Quantum bond vibrations in a C₁₂H₈⁻ skeleton with one four-membered ring, one five-membered ring and one six-membered ring

In a Su–Schrieffer–Heeger model without Coulomb terms, 13 π electrons in all, each of spin ½, move on 12 carbon atoms, bonded along 1–2–3–4–5–6–7–8–9–10, 2–12–11–5, 3–9, 4–8. The one-electron matrix h has −t on each of the 14 bonds, and each t is the coordinate of its own untruncated oscillator, with the potential (t − 1)²/κ and the quantum ω. In units of an unstrained bond's hopping, κ = 0.8 and ω = 0.2. Enclose the ground energy E, counted from the free oscillators' zero-point energy.

Bounds are rounded outwards (lower ones down, upper ones up), and both terms of a bond's energy are rounded so as to lower it. The tables' gaps come from the printed numbers.

At t = 1, det(x + h) = x¹² − 14x¹⁰ + 67x⁸ − 2x⁷ − 136x⁶ + 10x⁵ + 114x⁴ − 16x³ − 33x² + 6x + 1. The occupied Hückel levels are −2.600, −1.724, −1.662, −0.866, −0.720, −0.335, 0.108, the last singly, which give −15.706. A Lewis structure that doubles 1–2, 3–4, 5–6, 7–8, 9–10, at t = 1.8, gives E ≤ −5·2.8 = −14.

At any geometry the electrons' energy is at least −tr|X| + μ, with X = h − μ, and tr|X| ≤ tr(A + XA⁻¹X)/2 for every matrix A > 0. That is quadratic in the t's, so H lies above a set of softened harmonic oscillators. For μ = 0 and a diagonal A, each atom adds −A/2. A bond gains −ct², with c the mean of 1/A on its two atoms, and its ground energy is −c/(1 − κc) + (ω/2)(√(1 − κc) − 1).
A = 2.3, as in McClelland's bound, gives E ≥ −12·1.15 − 14(0.6667 + 0.0193) = −23.404. Better, take A = 1.7 on the two atoms with one bond, 2.2 on the four atoms with two bonds and 2.6 on the six atoms with three bonds:
two bonds of type 1–3: c = 215/442, 1 − κc = 135/221, energy −0.7963 − 0.0219
two bonds of type 2–2: c = 5/11, 1 − κc = 7/11, energy −0.7143 − 0.0203
four bonds of type 2–3: c = 60/143, 1 − κc = 95/143, energy −0.6316 − 0.0185
six bonds of type 3–3: c = 5/13, 1 − κc = 9/13, energy −0.5556 − 0.0168
So E ≥ −(2·1.7 + 4·2.2 + 6·2.6)/2 − 2·0.8182 − 2·0.7346 − 4·0.6501 − 6·0.5724 = −23.0404.

From above, relaxing the bonds to t = 1 + κp, with p the bond order, moves the levels to −3.66, −2.54, −2.41, −1.37, −1.19, −0.59, 0.20, at an elastic cost of 3.831. From the unrounded levels, that determinant gives E ≤ −19.490, and mixing in states with one phonon and one electron–hole pair gives E ≤ −19.593 (30 ms). The tables give upper minus lower bound relative to the upper bound's gain over Hückel, here 3.887. The choice A = |X|, with μ at the Fermi level, makes the inequality exact at one geometry, but here μ lies on the half-filled level, so |X| is singular. The first two rows are worked above, and the last bound is a separate certificate with a full matrix A.
A | E ≥ | gap
a number | −23.404 | 98%
by number of bonds | −23.0404 | 89%
optimized (20 ms) | −20.183 | 15%

The optimized A leaves frequencies of 0.30, 0.46, 0.56, 0.59, 0.63, 0.65, 0.67, 0.72, 0.74, 0.76, 0.77, 0.81, 0.82, 0.84 times ω. Against the determinant it loses 0.693, 32% of that in the potential's minimum and 68% in zero-point energy, while the phonon admixture gains 0.103. Uncertified:
bonds | relaxed t | mean t in the lower bound
1–2 | 1.58 | 1.57
2–3 | 1.40 | 1.39
2–12 | 1.33 | 1.33
3–4 | 1.43 | 1.41
3–9 | 1.26 | 1.26
4–5 | 1.41 | 1.41
4–8 | 1.38 | 1.38
5–6 | 1.48 | 1.46
5–11 | 1.36 | 1.37
6–7 | 1.50 | 1.51
7–8 | 1.54 | 1.51
8–9 | 1.22 | 1.23
9–10 | 1.72 | 1.70
11–12 | 1.66 | 1.64

one change | range of relaxed t | E ≥, optimized A | E ≤ | gap
ω = 0.03 | as above | −19.759 | −19.507 | 6.6%
ω = 0.3 | as above | −20.410 | −19.638 | 20%
ω = 0.5 | as above | −20.829 | −19.717 | 28%
ω = 1 | as above | −21.772 | −19.873 | 46%
κ = 0.1 | 1.03 to 1.09 | −16.331 | −16.191 | 29%
κ = 0.2 | 1.06 to 1.17 | −16.898 | −16.677 | 23%
κ = 0.3 | 1.09 to 1.26 | −17.455 | −17.162 | 20%
κ = 1.2 | 1.30 to 2.09 | −22.350 | −21.548 | 14%
κ = 1.5 | 1.34 to 2.38 | −23.977 | −23.022 | 13%